The order of the levels of a one-electron model of Ir⁸⁺

In the continuum in three dimensions, H = −½∇² + V(r) in atomic units, with V(r) = −(9 + 68/(1 + 4.6(e^(1.4r) − 1)))/r. The parameters are round model values. A level's label starts with its number of radial nodes plus ℓ + 1. In what order do the bound levels come, as 69 spin-½ particles fill them, and how short a proof does each step have?

Bounds are rounded outwards (lower ones down, upper ones up), and each staircase's heights away from the curve that it bounds, sometimes with an extra margin. Gaps between levels come from the printed numbers.

At a fixed energy ε, w = √r times the radial function obeys w″ = Qw in the variable ln r, with Q = (ℓ + ½)² + 2r²(V − ε). By Sturm's theorem its zeros count the sector's levels below ε, and raising Q can only remove zeros. So a staircase above Q can prove that one level is below ε, and a staircase below Q that the next is above. The table lists consecutive levels from a validated integration, leaving out the deepest, with the running number of states. It then gives the gap to the next level, between the middles of their intervals and relative to the lower one's binding energy, a separating ε, and the fewest steps found for the two staircases, with at most 60 each and round radii.

level | E between | states | gap | ε | steps
4s | −32.76 and −32.75 | 30 | 10% | – | none found
4p | −29.41 and −29.40 | 36 | 21% | −26 | 49 + 27
4d | −23.14 and −23.13 | 46 | 35% | −19 | 19 + 5
4f | −14.93 and −14.92 | 60 | 26% | −13.7 | 23 + 36
5s | −10.98 and −10.97 | 62 | 12% | – | none found
5p | −9.641 and −9.640 | 68 | 24% | −8.5 | 50 + 25
5d | −7.282 and −7.281 | 78 | 37% | −6 | 22 + 25
6s | −4.5523 and −4.5522 | 80 | 0.45% | – | none found
5f | −4.5318 and −4.5317 | 94 | 11% | – | none found
6p | −4.038 and −4.037 | 100 | – | – | –
In this model the 69 particles leave nine places free in 5d.

One of these pairs of staircases is written out below. On a step of height ±k², let a be k times its length in ln r. Then y = w′/w becomes k(y + k tanh a)/(k + y tanh a) for +k², and k(y − k tan a)/(k + y tan a) for −k². A finite first step starts w at y = k, and the last step adds a zero if it's entered with y < −k. A wall is an infinitely high step, which starts w at zero or ends the count. Each row gives the radius where a step ends, its height (proved in interval arithmetic), a, the new y and the zeros so far. The proof itself uses unrounded a and y.

For 4d < −19, Q = 6.25 − 18r + 38r² − 680r/(23e^(1.4r) − 18), and a staircase above Q must give at least two zeros:
r | height | a | y | zeros
0.031 | 6.26 | – | 2.502 | 0
0.047 | 2.23 | 0.6215 | 1.728 | 0
0.06 | 0.62 | 0.1923 | 1.325 | 0
0.072 | −0.5 | 0.1289 | 0.9924 | 0
0.084 | −1.43 | 0.1843 | 0.6663 | 0
0.096 | −2.25 | 0.2003 | 0.3319 | 0
0.11 | −2.98 | 0.2350 | −0.07787 | 0
0.125 | −3.74 | 0.2472 | −0.5718 | 0
0.145 | −4.44 | 0.3127 | −1.374 | 0
0.235 | −5.24 | 1.105 | 30.48 | 1
0.38 | −7.31 | 1.299 | 0.5002 | 1
0.44 | −6.48 | 0.3732 | −0.4610 | 1
0.5 | −5.25 | 0.2929 | −1.226 | 1
0.56 | −3.67 | 0.2171 | −1.920 | 1
0.63 | −1.41 | 0.1399 | −2.702 | 1
0.72 | 2.12 | 0.1944 | −3.765 | 1
0.85 | 8.38 | 0.4805 | −5.897 | 1
1.15 | 27.75 | 1.592 | 34.48 | 2
∞ | wall | – | – | 2

For 4f > −19, Q = 12.25 − 18r + 38r² − 680r/(23e^(1.4r) − 18), and a staircase below Q must give no zeros:
r | height | a | y | zeros
0.12 | 1.77 | – | 1.330 | 0
0.18 | −0.32 | 0.2294 | 0.7736 | 0
0.5 | −1.73 | 1.344 | −1.388 | 0
0.69 | 0.74 | 0.2771 | −2.047 | 0
∞ | 6.86 | – | k ≈ 2.619 | 0